A ladder of bounds on the lowest ¹A₁, ³A₁ and ³B₂ levels of He₃H⁵⁺ (triangle with a tail, R = 1.25 bohr)

Two electrons move in the continuum around fixed nuclei: He(1), He(2) and He(3) form an equilateral triangle of side R, and H is a distance R beyond He(3), on the line from the triangle's centre, where R = 1.25. In atomic units Ĥ = h₁ + h₂ + 1/r₁₂, with h = −∇²/2 − 2/r_He(1) − 2/r_He(2) − 2/r_He(3) − 1/r_H. Energies omit the nuclear repulsion, 2/1.25 + 3·4/1.25 + 2·2/2.415 ≈ 12.856. The point group is C2v, with He(1) at (0, 0.63, −0.64), He(2) at (0, −0.63, −0.64), He(3) at (0, 0, 0.44) and H at (0, 0, 1.69). In each of the sectors ¹A₁ (totally symmetric), ³A₁ and ³B₂ (transforming like y), the levels are E₀ ≤ E₁ ≤ …, with each multiplet counted once. Enclose E₀.

Bounds are rounded outwards (lower ones and ρ down, upper ones up). Percentage gaps come from the printed numbers.

The simplest bound unites the centres. With the hydrogen-like g_A = −∇²/2 − 7/r_A, h = (2/7)g_He(1) + (2/7)g_He(2) + (2/7)g_He(3) + (1/7)g_H, so dropping the repulsion and filling each g's shells gives at least −49 for singlets (1s²) and −30.625 for triplets (1s 2s). The states of h below −1.13 are counted by the eigenvalues above 1 of its Birman–Schwinger kernel. Expanding that in 2024 Sturmians, with a bound on the rest, shows that eigenvalue number 30 is at most 0.975, so there are only 29: 12×a₁ + 7×b₂ + 7×b₁ + 3×a₂. Gaussian orbitals |i⟩ approximate those, and 4×a₁ + b₂ + b₁ + a₂ more allow for correlation. Bounds on their residuals prove h ≥ Σ eᵢ|i⟩⟨i| − 1.13(1 − P), where P projects on all 36. These are the main ones used below, with their radius about the centre of charge, their mean inverse distance from each kind of centre (which shows where they sit) and their e:

orbital | √⟨r²⟩ | ⟨1/r_He(1)⟩ | ⟨1/r_He(3)⟩ | ⟨1/r_H⟩ | e
1a₁ | 0.858 | 1.27 | 1.50 | 0.56 | −6.511
2a₁ | 1.07 | 1.08 | 1.63 | 0.71 | −4.978
1b₂ | 1.16 | 1.51 | 0.81 | 0.43 | −4.727
3a₁ | 1.8 | 0.57 | 0.89 | 1.14 | −3.174
2b₂ | 1.7 | 0.70 | 0.80 | 0.62 | −2.761
4a₁ | 1.8 | 0.67 | 0.67 | 0.56 | −2.662
5a₁ | 2.1 | 0.69 | 0.61 | 0.47 | −2.467
3b₂ | 2.5 | 0.59 | 0.48 | 0.33 | −2.124

¹A₁ has 16·17/2 (a₁⊗a₁) + 8·9/2 (b₂⊗b₂) + 8·9/2 (b₁⊗b₁) + 4·5/2 (a₂⊗a₂) = 218 configurations. ³A₁ has 16·15/2 (a₁⊗a₁) + 8·7/2 (b₂⊗b₂) + 8·7/2 (b₁⊗b₁) + 4·3/2 (a₂⊗a₂) = 182 configurations. ³B₂ has 16·8 (a₁⊗b₂) + 8·4 (b₁⊗a₂) = 160 configurations. Without repulsion a configuration has its bare energy, the sum of its e. A state with an electron outside P is only known to lie above −6.511 − 1.13 = −7.641, a ceiling on every bound from these orbitals. Bazley's projection restores part of the repulsion: by Cauchy–Schwarz, 1/r₁₂ is at least the operator that is (Q r₁₂ Q)⁻¹ on a set Q of configurations and 0 elsewhere, so that replacement lowers every level.

Alone in Q, a configuration is lifted by 1/⟨r₁₂⟩, which is less than its true ⟨1/r₁₂⟩, while the others stay at their bare energies. The lowest few are:

sector | configuration | bare | ⟨r₁₂⟩ | bare + 1/⟨r₁₂⟩ | ⟨1/r₁₂⟩
¹A₁ | (1a₁)² | −6.511 − 6.511 = −13.022 | 1.090 | −12.10 | 1.19
¹A₁ | 1a₁ 2a₁ | −6.511 − 4.978 = −11.489 | 1.029 | −10.52 | 1.31
¹A₁ | (2a₁)² | −4.978 − 4.978 = −9.956 | 1.369 | −9.23 | 1.03
¹A₁ | 1a₁ 3a₁ | −6.511 − 3.174 = −9.685 | 1.889 | −9.16 | 0.740
³A₁ | 1a₁ 2a₁ | −6.511 − 4.978 = −11.489 | 1.494 | −10.82 | 0.760
³A₁ | 1a₁ 3a₁ | −6.511 − 3.174 = −9.685 | 1.942 | −9.17 | 0.601
³A₁ | 1a₁ 4a₁ | −6.511 − 2.662 = −9.173 | 1.890 | −8.64 | 0.617
³A₁ | 1a₁ 5a₁ | −6.511 − 2.467 = −8.978 | 2.101 | −8.50 | 0.566
³B₂ | 1a₁ 1b₂ | −6.511 − 4.727 = −11.238 | 1.467 | −10.56 | 0.772
³B₂ | 2a₁ 1b₂ | −4.978 − 4.727 = −9.705 | 1.549 | −9.06 | 0.734
³B₂ | 1a₁ 2b₂ | −6.511 − 2.761 = −9.272 | 1.790 | −8.71 | 0.657
³B₂ | 1a₁ 3b₂ | −6.511 − 2.124 = −8.635 | 2.419 | −8.22 | 0.492

With Q made of all configurations of the lowest orbitals (23 s in all), each sector's first two levels are bounded as follows:

orbitals | size of Q in ¹A₁ | E₀ ≥ | E₁ ≥ | size of Q in ³A₁ | E₀ ≥ | E₁ ≥ | size of Q in ³B₂ | E₀ ≥ | E₁ ≥
1 | 1 | −12.105 | −11.489 | 0 | −11.489 | −9.685 | 0 | −11.238 | −9.705
2 | 3 | −12.080 | −10.513 | 1 | −10.820 | −9.685 | 0 | −11.238 | −9.705
3 | 4 | −12.058 | −10.503 | 1 | −10.820 | −9.685 | 2 | −10.557 | −9.272
4 | 5 | −12.053 | −10.503 | 1 | −10.820 | −9.685 | 2 | −10.557 | −9.272
6 | 10 | −12.032 | −10.487 | 4 | −10.799 | −9.173 | 6 | −10.545 | −9.054
9 | 21 | −12.022 | −10.457 | 12 | −10.791 | −9.156 | 10 | −10.538 | −9.045
13 | 34 | −12.016 | −10.449 | 21 | −10.788 | −9.152 | 21 | −10.527 | −9.034
29 | 140 | −12.006 | −10.435 | 111 | −10.780 | −9.137 | 105 | −10.519 | −9.027
32 | 175 | −11.988 | −10.421 | 143 | −10.768 | −9.125 | 133 | −10.511 | −9.019
36 | 218 | −11.977 | −10.394 | 182 | −10.762 | −9.121 | 160 | −10.505 | −9.013

For a normalized ψ of K symmetrized correlated Gaussians, λ = ⟨Ĥ⟩ is an upper bound and r = (Ĥ − λ)ψ is the residual. If λ < ρ ≤ E₁, then (Ĥ − E₀)(Ĥ − ρ) ≥ 0, which gives Temple's E₀ ≥ λ − ‖r‖²/(ρ − λ). Even with half its kinetic energy, h is certified to stay above −8.7. So with T the electrons' kinetic energy and any s > 0, Ĥ + c ≥ (T + s)/2 for c = 17.4 + s/2. Dividing the product by Ĥ + c discounts the residual's short wavelengths, and gives the weighted bound E₀ ≥ λ − μ(ρ + c)/(ρ − λ) for a certified μ ≥ 2⟨r|(T + s)⁻¹|r⟩. Both norms are rounded up far enough to cover the rounding of λ.

¹A₁ has ρ = −10.394, s = 2 and c = 18.4:

K | λ | ‖r‖² | μ | Temple's bound | weighted bound | seconds
4 | −11.810 | 8.61 | 0.207 | −17.90 | −12.981 | 0.1
8 | −11.872 | 5.90 | 0.0842 | −15.87 | −12.329 | 0.3
16 | −11.900 | 3.77 | 0.0216 | −14.41 | −12.015 | 0.6
32 | −11.9068 | 2.18 | 0.00471 | −13.35 | −11.9318 | 1.6
64 | −11.90846 | 0.956 | 0.000659 | −12.540 | −11.91195 | 4.4
128 | −11.908670 | 0.311 | 6.67×10⁻⁵ | −12.114 | −11.909023 | 15
256 | −11.9086910 | 0.114 | 8.36×10⁻⁶ | −11.9840 | −11.9087352 | 57

In the last row ρ − λ = 1.5146910, so the weighted bound subtracts 8.36×10⁻⁶·8.006/1.5146910 ≤ 0.0000442.

³A₁ has ρ = −9.121, s = 5 and c = 19.9:

K | λ | ‖r‖² | μ | Temple's bound | weighted bound | seconds
4 | −10.616 | 9.28 | 0.174 | −16.83 | −11.871 | 0.1
8 | −10.691 | 7.08 | 0.0734 | −15.21 | −11.195 | 0.3
16 | −10.724 | 4.09 | 0.0187 | −13.28 | −10.850 | 0.6
32 | −10.7316 | 2.01 | 0.00379 | −11.98 | −10.7570 | 1.5
64 | −10.73316 | 0.883 | 0.000609 | −11.281 | −10.73724 | 4.3
128 | −10.733373 | 0.425 | 7.65×10⁻⁵ | −10.997 | −10.733885 | 14
256 | −10.7333995 | 0.180 | 1.03×10⁻⁵ | −10.846 | −10.7334684 | 57

In the last row ρ − λ = 1.6123995, so the weighted bound subtracts 1.03×10⁻⁵·10.779/1.6123995 ≤ 0.0000689.

³B₂ has ρ = −9.013, s = 5 and c = 19.9:

K | λ | ‖r‖² | μ | Temple's bound | weighted bound | seconds
4 | −10.351 | 8.50 | 0.170 | −16.71 | −11.735 | 0.1
8 | −10.430 | 6.32 | 0.0637 | −14.90 | −10.920 | 0.3
16 | −10.459 | 3.79 | 0.0166 | −13.09 | −10.584 | 0.6
32 | −10.4658 | 1.89 | 0.00304 | −11.77 | −10.4886 | 1.7
64 | −10.46706 | 0.861 | 0.000436 | −11.060 | −10.47033 | 4.7
128 | −10.467230 | 0.325 | 5.27×10⁻⁵ | −10.691 | −10.467625 | 15
256 | −10.4672477 | 0.136 | 7.81×10⁻⁶ | −10.5608 | −10.4673062 | 58

In the last row ρ − λ = 1.4542477, so the weighted bound subtracts 7.81×10⁻⁶·10.887/1.4542477 ≤ 0.0000585.

Here are the lower bounds together. In brackets is each one's gap to the best upper bound, relative to the ionization energy (the ion's ground energy, from a separate trial function, less this level's upper bound: −6.504 + 11.908 = 5.404 for ¹A₁, −6.504 + 10.733 = 4.229 for ³A₁, −6.504 + 10.467 = 3.963 for ³B₂).

method | ¹A₁ | ³A₁ | ³B₂
united centres | −49 (686%) | −30.625 (470%) | −30.625 (509%)
bare | −13.022 (21%) | −11.489 (18%) | −11.238 (19%)
Bazley, one configuration | −12.105 (3.6%) | −10.820 (2.0%) | −10.557 (2.3%)
Bazley, 36 orbitals | −11.977 (1.3%) | −10.762 (0.68%) | −10.505 (0.95%)
Temple | −11.9840 (1.4%) | −10.846 (2.7%) | −10.5608 (2.4%)
weighted | −11.9087352 (0.00082%) | −10.7334684 (0.0016%) | −10.4673062 (0.0015%)
E₀ ∈ | [−11.9087352, −11.9086910] | [−10.7334684, −10.7333995] | [−10.4673062, −10.4672477]

³A₁ − ¹A₁ is in [1.1752226, 1.1753357], and the first row whose bound on ³A₁ proves that order is "bare". ³B₂ − ¹A₁ is in [1.4413848, 1.4414875], and the first row whose bound on ³B₂ proves that order is "bare". Adding at least 12.856 for the centres puts ¹A₁ above 0.947, at least 4.947 above separated ground-state He⁺ + He⁺ + He²⁺ + H⁺ (−2 − 2 = −4). Adding at least 12.856 for the centres puts ³A₁ above 2.122, at least 6.122 above separated ground-state He⁺ + He⁺ + He²⁺ + H⁺. The lowest triplet is ³A₁, as the same methods give ³B₂ ≥ −10.4673062, ³B₁ ≥ −9.324 and ³A₂ ≥ −8.243. The last trial functions have these means, which are not bounds (Σ runs over the electrons, and equivalent centres are averaged):

state | kinetic energy | r₁₂ | 1/r₁₂ | Σ1/r_He(1) | Σ1/r_He(3) | Σ1/r_H
¹A₁ | 3.991 | 1.22 | 1.021 | 2.509 | 2.881 | 1.122
³A₁ | 5.143 | 1.57 | 0.721 | 2.306 | 3.038 | 1.298
³B₂ | 5.243 | 1.53 | 0.736 | 2.722 | 2.281 | 0.997